Randomly cut springs in a harmonic ruby lattice: the zero-point energy

Atoms of mass 1 on the infinite ruby lattice (the 3.4.6.4 tiling) have one displacement x each. A site has 2 hexagon bonds and 2 triangle bonds. A bond costs ½K(x_i − x_j)², with K = 2 (hexagon) and 1 (triangle). Independently, with probability 2/3, each triangle bond is removed.
Bound the quantum ground-state energy per atom, e, with ħ = 1.

Bounds and ranges, including those in percent, are rounded outwards (lower ends down, upper ends up). Gaps and other percentages come from the printed bounds.

Let ξ = 1 or 0 be the factor on a triangle bond's stiffness, so that ξ_k = ⟨ξᵏ⟩ = 1/3 for every k ≥ 1. With D the force-constant matrix in mass-weighted coordinates, e = ½ tr √D per atom. This is 1.16758 to 1.16762 if every ξ = 1, and 0.87965 to 0.87966 if every ξ = 0. It is jointly concave in the ξ's and, as a trace norm, jointly convex in their square roots. By Jensen's inequality, the uniform crystal with ξ = 1/3 gives e ≤ 1.0104, and that with ξ = 1/9 = ⟨√ξ⟩² gives e ≥ 0.9404. Raising one ξ lowers D^(−1/2), and with it the slope of e in any other, so e is also concave in the probability. Two pure domains thus give e ≥ 1/3 × 1.16758 + 2/3 × 0.87965 ≥ 0.9756.

At most μ₀ = 1 mode per atom can have ω > 0. The moments μ_k = tr Dᵏ per atom are sums over closed walks on the springs. Staying on one has the weight K(1/m_i + 1/m_j), and stepping to another at the same atom ±K/m. Using one triangle bond j times brings a factor ξ_j:
μ₁ = 4 + 2ξ₁ = 14/3
μ₂ = 24 + 16ξ₁ + 4ξ₂ + 2ξ₁² = 278/9
μ₃ = 160 + 144ξ₁ + 48ξ₂ + 24ξ₁² + 8ξ₃ + 12ξ₁ξ₂ − 2ξ₁³ = 6226/27
μ₄ = 1120 + 1280ξ₁ + 512ξ₂ + 336ξ₁² + 128ξ₃ + 192ξ₁ξ₂ − 32ξ₁³ + 16ξ₄ + 32ξ₁ξ₃ + 18ξ₂² − 12ξ₁²ξ₂ = 49354/27

Now 2e sums ω over the modes, and μ_k sums ω²ᵏ. By Hölder's inequality, e ≤ ½√(μ₀μ₁) ≤ 1.0802 and e ≥ ½√(μ₁³/μ₂) ≥ 0.9069. Polynomials that are nonnegative for ω ≥ 0 and have no odd power beyond ω, summed over the modes, do better:
(ω − 1.5)²(ω − 3)²(ω² + 9ω + 24.75) = ω⁶ − 27ω⁴ + 379.6875ω² − 820.125ω + 501.1875 ≥ 0, so 1640.25e ≤ 501.1875μ₀ + 379.6875μ₁ − 27μ₂ + μ₃, or e ≤ 1.0180.
ω(ω − 2)²(ω − 3)²(31ω³ + 310ω² + 1111ω + 1500) = 31ω⁸ − 842ω⁶ + 8623ω⁴ − 50004ω² + 54000ω ≥ 0, so 108000e ≥ 50004μ₁ − 8623μ₂ + 842μ₃ − 31μ₄, or e ≥ 0.9675.

Such polynomials with n double roots need the moments up to μ_2n, and the best roots are Gauss nodes. The moments are exact, from an expansion in the fluctuations of ξ with the listed number of terms.
n | μ_2n/μ_(2n−1) | terms | e ≥ | e ≤ | gap/upper bound | seconds from n − 1 to n
2 | 7.93 | 40 | 0.970 | 1.016 | 4.5% | 0.001
3 | 8.46 | 166 | 0.9853 | 1.0064 | 2.1% | 0.002
4 | 8.80 | 622 | 0.9899 | 1.0017 | 1.2% | 0.003
5 | 9.04 | 2299 | 0.9938 | 1.0005 | 0.67% | 0.007
6 | 9.21 | 8207 | 0.9954 | 0.9999 | 0.45% | 0.02
8 | 9.44 | 101293 | 0.99683 | 0.99922 | 0.24% | 0.5
10 | 9.58 | 1208695 | 0.99765 | 0.99899 | 0.13% | 9
In all, 0.99765 ≤ e ≤ 0.99899.

The random mixture lies 2.2% to 2.4% above two pure domains. At other probabilities, with n = 9:
probability | μ₁ | μ₂ | e ≥ | e ≤ | excess over domains
0.1 | 5.8 | 43.62 | 1.14389 | 1.14452 | 0.44% to 0.51%
0.25 | 5.5 | 40.125 | 1.10786 | 1.10857 | 1.11% to 1.19%
0.5 | 5 | 34.5 | 1.04398 | 1.04501 | 1.9% to 2.1%
0.75 | 4.5 | 29.125 | 0.97204 | 0.97443 | 2.1% to 2.4%
0.9 | 4.2 | 26.02 | 0.9205 | 0.9247 | 1.3% to 1.8%